Extended Bose–Hubbard model on the chain with third neighbours at fixed chemical potential: moment bootstrap

Each site of the infinite chain with third neighbours (short bonds join i to i + 1, and long bonds i to i + 3) holds any number of bosons, n = b†b. A site has 2 short bonds and 2 long bonds.
H = −Σ_short (b_i†b_j + h.c.) − ½ Σ_long (b_i†b_j + h.c.) + 3 Σ_short n_i n_j + (3/2) Σ_long n_i n_j + 15 Σ n_i(n_i − 1) − 13 Σ n_i.
Bound e, the lowest energy per site over all particle numbers.

Bounds and proved ranges are rounded outwards (lower ends down, upper ends up). Gaps come from the rounded bounds.

For a first lower bound, dropping (b_i − b_j)†(b_i − b_j) ≥ 0 and n_i n_j ≥ 0 from every bond leaves 15n(n − 1) − 16n on each site. For n = 0, 1, 2, … this convex function starts 0, −16, −2, 42, so e ≥ −16.

Trial states give the upper bounds −17/2 from mean-field theory, which has n = 1; −8.6205 from a product of clusters of 4 sites; −8.5901, −8.6744, −8.6886 and −8.6888 from matrix-product states of bond dimension 2, 4, 8 and 12.

The bootstrap works with the moments of a large periodic lattice's ground state, which stays a ground state when averaged over the space group, complex conjugation and the global phase. Let 1 be a neighbour of site 0 across a short bond and 2 be a neighbour across a long bond, and average over the choices. Then
e = −13⟨n⟩ + 15⟨b†²b²⟩ − 2⟨b₀†b₁⟩ − ⟨b₀†b₂⟩ + 3⟨n₀n₁⟩ + (3/2)⟨n₀n₂⟩.
Minimizing this under constraints that the ground state obeys gives a lower bound. For any operators O, the matrix ⟨O†O′⟩ is positive (positivity), and ⟨[H, O]⟩ = 0 (stationarity). As no O can lower the energy, the matrix G(O, O′) = ½⟨O†[H, O′] + O′†[H, O]⟩ is positive too (stability). For example,
G(b, b) = 13⟨n⟩ − 30⟨b†²b²⟩ + 2⟨b₀†b₁⟩ + ⟨b₀†b₂⟩ − 6⟨n₀n₁⟩ − 3⟨n₀n₂⟩
G(b†, b†) = −13 + 56⟨n⟩ + 30⟨b†²b²⟩ − 2⟨b₀†b₁⟩ − ⟨b₀†b₂⟩ + 6⟨n₀n₁⟩ + 3⟨n₀n₂⟩
G(n, n) = 2⟨b₀†b₁⟩ + ⟨b₀†b₂⟩
G(b², b²) = −4⟨b†²b²⟩ − 60⟨b†³b³⟩ + 4⟨b₀†²b₀b₁⟩ + 2⟨b₀†²b₀b₂⟩ − 12⟨b₀†²b₁†b₀²b₁⟩ − 6⟨b₀†²b₂†b₀²b₂⟩
G(b†b², b†b²) = −17⟨b†²b²⟩ − 77⟨b†³b³⟩ − 30⟨b†⁴b⁴⟩ + 4⟨b₀†²b₀b₁⟩ + 2⟨b₀†²b₀b₂⟩ − 6⟨b₀†²b₁†b₀²b₁⟩ − 3⟨b₀†²b₂†b₀²b₂⟩ + 2⟨b₀†³b₀²b₁⟩ + ⟨b₀†³b₀²b₂⟩ − 6⟨b₀†³b₁†b₀³b₁⟩ − 3⟨b₀†³b₂†b₀³b₂⟩
G(b†², b†²) = 8 + 412⟨n⟩ + 364⟨b†²b²⟩ + 60⟨b†³b³⟩ − 8⟨b₀†b₁⟩ − 4⟨b₀†b₂⟩ + 48⟨n₀n₁⟩ + 24⟨n₀n₂⟩ − 4⟨b₀†²b₀b₁⟩ − 2⟨b₀†²b₀b₂⟩ + 12⟨b₀†²b₁†b₀²b₁⟩ + 6⟨b₀†²b₂†b₀²b₂⟩
G(b, b†b²) = −17⟨b†²b²⟩ − 30⟨b†³b³⟩ + 2⟨b₀†²b₀b₁⟩ + ⟨b₀†²b₀b₂⟩ − 6⟨b₀†²b₁†b₀²b₁⟩ − 3⟨b₀†²b₂†b₀²b₂⟩

The first rung is positivity for the operators 1, b₀², b₀³, and b, b† and n on site 0 and its 4 neighbours. Later rungs add stationarity and stability, which grow with the moments in use, and these groups of operators with their adjoints (not counting any that the first rung has):
hops (8 operators): b_i†b_j, n_j on bonds at site 0
far (48 operators): b within five steps
two-step (24 operators): b_i†b_k for two-step paths that contain site 0
cubics (42 operators): b_i, n_i b_i, n_i b_j, b_i†b_j² on the hops' bonds
pairs (17 operators): b_i², b_i b_j there
quartics (25 operators): b_i†²b_i², b_i†²b_i b_j, n_i n_j there
integers: ⟨O†(n₀ − m)(n₀ − m − 1)O′⟩ is positive, for m = 0…3 and O of degree 2 or less
Each dual certificate is checked in interval arithmetic. Its residual is controlled by a priori bounds ⟨b†ᵏbᵏ⟩ ≤ 1.6, 0.82, 0.14, 0.050, … for k = 1, 2, …, which follow from G(bᵏ, bᵏ) ≥ 0.

Each row keeps the earlier constraints. Where there was a choice, the first column shows the gap that each candidate would leave, and the best was taken. Gaps to −8.6888 are relative to the size of the best trial state's hopping energy, which is 0.389.
gap if added | added | moments | largest matrix | e ≥ | gap | seconds (other candidates excluded)
– | first rung | 13 | 6 | −11.5001 | 723% | 0.03
– | stationarity and stability | 37 | 6 | −11.5001 | 723% | 0.02
hops 253%, far 723%, two-step 456%, cubics 110%, pairs 723%, quartics 723%, integers 532% | cubics | 129 | 26 | −9.1167 | 110% | 0.06
hops 76%, far 95%, two-step 81%, pairs 93%, quartics 49%, integers 106% | quartics | 261 | 31 | −8.8809 | 49% | 0.1
hops 32%, far 38%, two-step 35%, pairs 41%, integers 24% | integers | 261 | 31 | −8.7823 | 24% | 0.1
hops 16%, far 16%, two-step 18%, pairs 22% | far | 558 | 50 | −8.7512 | 16% | 0.9
hops 8.9%, two-step 11%, pairs 13% | hops | 2574 | 50 | −8.7233 | 8.9% | 18
two-step 6.5%, pairs 8.4% | two-step | 2601 | 63 | −8.7142 | 6.5% | 20
– | pairs | 2601 | 63 | −8.7141 | 6.5% | 25
The last rung has 183 stationarity equations. Its gap is 98% without stability, 47% without quartics, 14% without integers, 13% without cubics, 11% without far, 11% without hops, 8.4% without two-step, 6.8% without stationarity and still 6.5% without pairs.

Some optimal moments of the first and last rungs follow. They are uncertified, and quantities at an optimum use their unrounded values. Extremizing a moment on the last rung, with the energy held below the best trial state's, proves a range for it. A dash marks a first-rung moment that isn't in e, or a range that wasn't calculated.
moment | first rung | last rung | proved range
⟨n⟩ | 1.000 | 0.988 | 0.937 to 1.001
⟨b†²b²⟩ | 0.0000 | 0.0173 | 0.0128 to 0.0208
⟨b₀†b₁⟩ | 1.000 | 0.185 | 0.147 to 0.245
⟨b₀†b₂⟩ | 1.000 | 0.119 | –
⟨n₀n₁⟩ | 1.000 | 0.967 | –
⟨b†³b³⟩ | – | 0.00003 | –
At the last optimum, G(b, b†b²)² ≤ G(b, b) G(b†b², b†b²) reads 0.172² ≤ 4.10 × 0.0516. The bounds leave open whether the density is exactly 1. In all, −8.7141 ≤ e ≤ −8.6888.

With stationarity, stability, cubics, quartics and integers added, at other chemical potentials:
coefficient of Σ n | e ≥ | trial state's e | ⟨n⟩
2 | −0.21 | −0.08 | 0.08 to 0.30
−11/2 | −3.35 | −2.98 | 0.43 to 0.72
−41/2 | −16.253 | −16.188 | 0.987 to 1.006
−28 | −23.752 | −23.688 | 0.994 to 1.019